Local energies of the spin-(½, 1) Ising dimerized J₁–J₂ chain with single-ion anisotropy and a field along x

Each cell n ∈ ℤ has spins aₙ and bₙ of lengths ½ and 1 (ħ = 1), and

H = Σₙ [−aᶻₙbᶻₙ − 2 bᶻₙaᶻₙ₊₁ − 0.75 (aᶻₙaᶻₙ₊₁ + bᶻₙbᶻₙ₊₁) + (bᶻₙ)² − aˣₙ − bˣₙ].

Bound the ground-state energy per cell, e, by Barta's inequality with Jastrow functions.

Bounds are rounded outwards (lower ones down, upper ones and ⟨H⟩ up), but values after ≈ are rounded to the nearest. Gaps come from the printed bounds.

No off-diagonal element in the z basis is positive. The ground state is then nonnegative, so for any ψ > 0, e is an average of the local energy Hψ/ψ per cell over configurations, and at least its minimum. For spins of length s and z component m, put ψ = φ Π √binomial(2s, s + m). A step from m to m ± 1 then contributes s ∓ m in place of a square root. A pattern lists the sites in the order a₁, b₁, a₂, … and repeats. In patterns, +, 0 and − are m = 1, 0 and −1.

For φ = 1 the local energy is −2.9375 on ↑+, −1.6875 on ↑0, 0.0625 on ↑− and −1.9375 on ↑+↑0, and a search of all patterns finds nothing lower than −2.9375.

For φ = Πₙ u^((bᶻₙ)²), lowering aᶻₙ multiplies φ by 1; lowering bᶻₙ, by u^(−2bᶻₙ + 1) (with the values before the move).

pattern | local energy | at u = 7/4
↑+ | −1.9375 − u⁻¹ | −2.5089
↑0 | −0.6875 − u | −2.4375
↑− | 1.0625 − u⁻¹ | 0.4911
↑+↑0 | −0.9375 − 0.5(u⁻¹ + u) | −2.0982

Each piece of the local energy depends on at most three consecutive spins, so a configuration is a path through overlapping words, and the lowest is a cycle. The table shows a few, including the lowest from a search of them all, the pattern ↑+, so e ≥ −281/112 ≈ −2.5089.

For φ = Πₙ u^(2 (aᶻₙbᶻₙ + bᶻₙaᶻₙ₊₁)) v^((bᶻₙ)²), lowering aᶻₙ multiplies φ by u^(−2bᶻₙ₋₁ − 2bᶻₙ); lowering bᶻₙ, by u^(−2aᶻₙ − 2aᶻₙ₊₁) v^(−2bᶻₙ + 1).

pattern | local energy | at u = 11/8, v = 10/9
↑+ | −1.4375 − 0.5u⁻⁴ − u⁻²v⁻¹ | −2.05341
↑0 | −0.6875 − 0.5(u⁻²v + u²v) | −2.0317
↑− | 1.5625 − u²v⁻¹ − 0.5u⁴ | −1.9263
↑+↑0 | −0.4375 − 0.5(u⁻²v⁻¹ + u⁻²) − 0.25(u⁻²v + u²v) | −1.6121

With words of three spins, the search finds no cycle below the pattern ↑+, so e ≥ −2.0535.

For φ = Πₙ u^(2 (aᶻₙbᶻₙ + bᶻₙaᶻₙ₊₁)) v^(2 aᶻₙaᶻₙ₊₁) w^((bᶻₙ)²) t^(bᶻₙbᶻₙ₊₁), lowering aᶻₙ multiplies φ by u^(−2bᶻₙ₋₁ − 2bᶻₙ) v^(−2aᶻₙ₋₁ − 2aᶻₙ₊₁); lowering bᶻₙ, by u^(−2aᶻₙ − 2aᶻₙ₊₁) w^(−2bᶻₙ + 1) t^(−bᶻₙ₋₁ − bᶻₙ₊₁).

pattern | local energy | at u = 4/3, v = 4/3, w = 10/9, t = 4/3
↑+ | −1.4375 − 0.5u⁻⁴v⁻² − u⁻²w⁻¹t⁻² | −1.8113
↑0 | −0.1875 − 0.5(u⁻²w + v⁻² + u²w) | −1.7689
↑− | 1.5625 − u²w⁻¹t⁻² − 0.5u⁴v⁻² | −0.2264
↑+↑0 | −0.4375 − 0.5(u⁻²v⁻² + u⁻²w⁻¹) − 0.25(u⁻²wt⁻² + u²wt²) | −1.81463
↑0↓0 | 0.1875 − w − 0.5v² | −1.8125
↑+↓+↑0 | 23/48 − (1/3)u⁻² − (1/6)(u⁻²wt⁻² + u²wt² + u⁴v²) − (2/3)w⁻¹t⁻¹ | −1.7386

With words of five spins, the search finds no cycle below the pattern ↑+↑0, so e ≥ −1.8147.

A matrix-product state of bond dimension 16 gives e ≤ −1.7561. Each row below optimizes one factor for every product of z components of its type and of even degree. Distances count places in the order above. The factors printed above were simplified, so a row of the same type can do better. A gap is the distance to −1.7561 as a fraction of that bound's depth below the infinite-temperature energy of 2/3.

products | factors | e ≥ | gap | some lowest patterns | ⟨H⟩ in ψ | time
one site | 1 | −2.492 | 30% | ↑+, ↓0 | −0.58299 | 0.01 s
pairs, distance ≤ 1 | 3 | −2.041 | 12% | ↑+, ↓+, ↓0 | −1.314 | 0.01 s
pairs, distance ≤ 2 | 5 | −1.805 | 2.0% | ↑+, ↓0, ↑+↑0 | −1.558 | 0.05 s
pairs, distance ≤ 3 | 7 | −1.799 | 1.8% | ↑+, ↓0, ↓− | −1.607 | 0.04 s
pairs, distance ≤ 4 | 9 | −1.792 | 1.5% | ↑+, ↓0, ↓− | −1.625 | 0.08 s
pairs, distance ≤ 5 | 11 | −1.791 | 1.4% | ↑+, ↓0, ↓− | not computed | 0.7 s
degree ≤ 4, distance ≤ 2 | 9 | −1.784 | 1.2% | ↑+, ↓0, ↓− | −1.615 | 0.05 s
degree ≤ 4, distance ≤ 3 | 19 | −1.773 | 0.70% | ↑+, ↑−, ↓+ | −1.679 | 0.3 s

So local energies and that state give −1.773 ≤ e ≤ −1.7561. The lower bound comes from the optimized factors of the row “degree ≤ 4, distance ≤ 3”, by a separate certificate that is not printed. For comparison, locally translation-invariant density matrices on five spins give e ≥ −1.7594 (0.2 s), a gap of 0.0033, which is 5.1 times narrower than the 0.0169 of local energies. Altogether, with those density matrices, −1.7594 ≤ e ≤ −1.7561.